Particular solutions in a notched octagon

The vertices are A(0, 0), B(2, 0), C(3, 3), D(8, 1), E(7, 4), F(3, 7), G(2, 7) and H(0, 4), anticlockwise. Enclose the lowest eigenvalues of the continuum −∇² with hard walls.

Bounds are rounded outwards (lower ones down, upper ones up), and the relative error ε is rounded up.

In polar coordinates about a corner, with θ = 0 on the next side and continuous across the polygon, write [ν] = J_ν(1r) sin νθ. If ν is a multiple of 180°/angle, this vanishes on both adjacent sides. The sum u of the terms below solves −∇²u = 1²u exactly, and is fitted to be small on the walls. Every fit starts from an accurate finite-element estimate of the level.

corner | angle | terms | r, θ at (2.5, 4.5) | value there
A | 90° | −0.29[2] | 5.148, 60.9° | 0.001
B | 108.43° | −0.19[1.660] − 0.5[3.320] | 4.528, 12.1° | −0.140
C | 273.37° | 1.5[0.658] + 0.17[1.317] + 0.3[1.975] + 0.14[2.634] + 0.38[3.292] | 1.581, 130.2° | 0.893
D | 49.76° | −1.01[3.617] | 6.519, 39.1° | −0.107
E | 145.30° | −0.1[1.239] − 0.27[2.478] | 4.528, 30.5° | −0.085
F | 143.13° | −0.5[1.258] + 0.09[2.515] | 2.550, 78.7° | −0.268
G | 123.69° | −0.23[1.455] − 0.97[2.911] | 2.550, 45.0° | −0.289
H | 146.31° | 1.46[1.230] − 1.16[2.461] − 0.21[3.691] | 2.550, 101.3° | 0.997

side | u at its midpoint, corner by corner | proved bound on its size along the side
AB | 0.087 + 0.016 + 0.012 + 0.018 + 0.217 − 0.334 = 0.016 | 0.021
BC | −0.1238 + 0.3267 + 0.0144 + 0.1547 − 0.1419 − 0.2256 = 0.0045 | 0.0095
CD | 0.0394 + 0.1734 + 0.0122 + 0.0870 + 0.0908 − 0.4065 = −0.0037 | 0.016
DE | 0.0239 − 0.0174 + 0.0932 + 0.0292 − 0.1595 + 0.0235 = −0.0071 | 0.018
EF | 0.070 + 0.023 + 0.123 − 0.320 + 0.308 − 0.200 = 0.004 | 0.035
FG | 0.045 + 0.044 − 0.406 + 0.232 − 0.002 + 0.126 = 0.039 | 0.041
GH | 0.015 − 0.120 + 0.067 + 0.163 + 0.044 − 0.162 = 0.007 | 0.025
HA | −0.038 + 0.127 − 0.176 + 0.064 + 0.160 − 0.124 = 0.013 | 0.029

On the disc of radius 1.55 about (2.5, 4.5), the angular mean of u is 1.002 J₀(1r), whose square integrates to 1.002²π×1.55²(J₀² + J₁²), with J₀ = 0.484 and J₁ = 0.564 at the rim. So ‖u‖ ≥ 2.04. Then ε = (wall maximum)√area/‖u‖ ≤ 0.041√31/2.04 ≤ 0.12, and Moler–Payne puts a level between 1²/(1 ± ε), in [0.89, 1.14]. It is λ₁, since finite elements prove λ₂ ≥ 1.63. Longer sums, with the wavenumber refitted, give:

terms | relative error ε | lower | upper | time
24 | 0.050 | 0.95 | 1.06 | 0.5 s
32 | 0.0061 | 0.999 | 1.012 | 0.7 s
40 | 0.00053 | 1.0048 | 1.0059 | 0.8 s
48 | 8.3×10⁻⁵ | 1.00525 | 1.00542 | 0.9 s

With one corner left out and all 40 terms placed at the others, ε is useless without C (ν = 0.658), 0.044 without H (ν = 1.230), 0.025 without F (ν = 1.258), 0.018 without G (ν = 1.455), 0.015 without E (ν = 1.239), 0.0023 without B (ν = 1.660), 0.0019 without A (ν = 2) and 0.00031 without D (ν = 3.617).

Higher levels are enclosed in the same way, and numbered by finite-element bounds on their neighbours.

level | the one before ≤ | the next ≥ | ε, 48 terms | enclosure
2 | 1.01 | 2.03 | 0.00013 | 1.64599 to 1.64643
3 | 1.65 | 2.78 | 0.00031 | 2.0580 to 2.0594
4 | 2.06 | 3.05 | 0.00094 | 2.8235 to 2.8289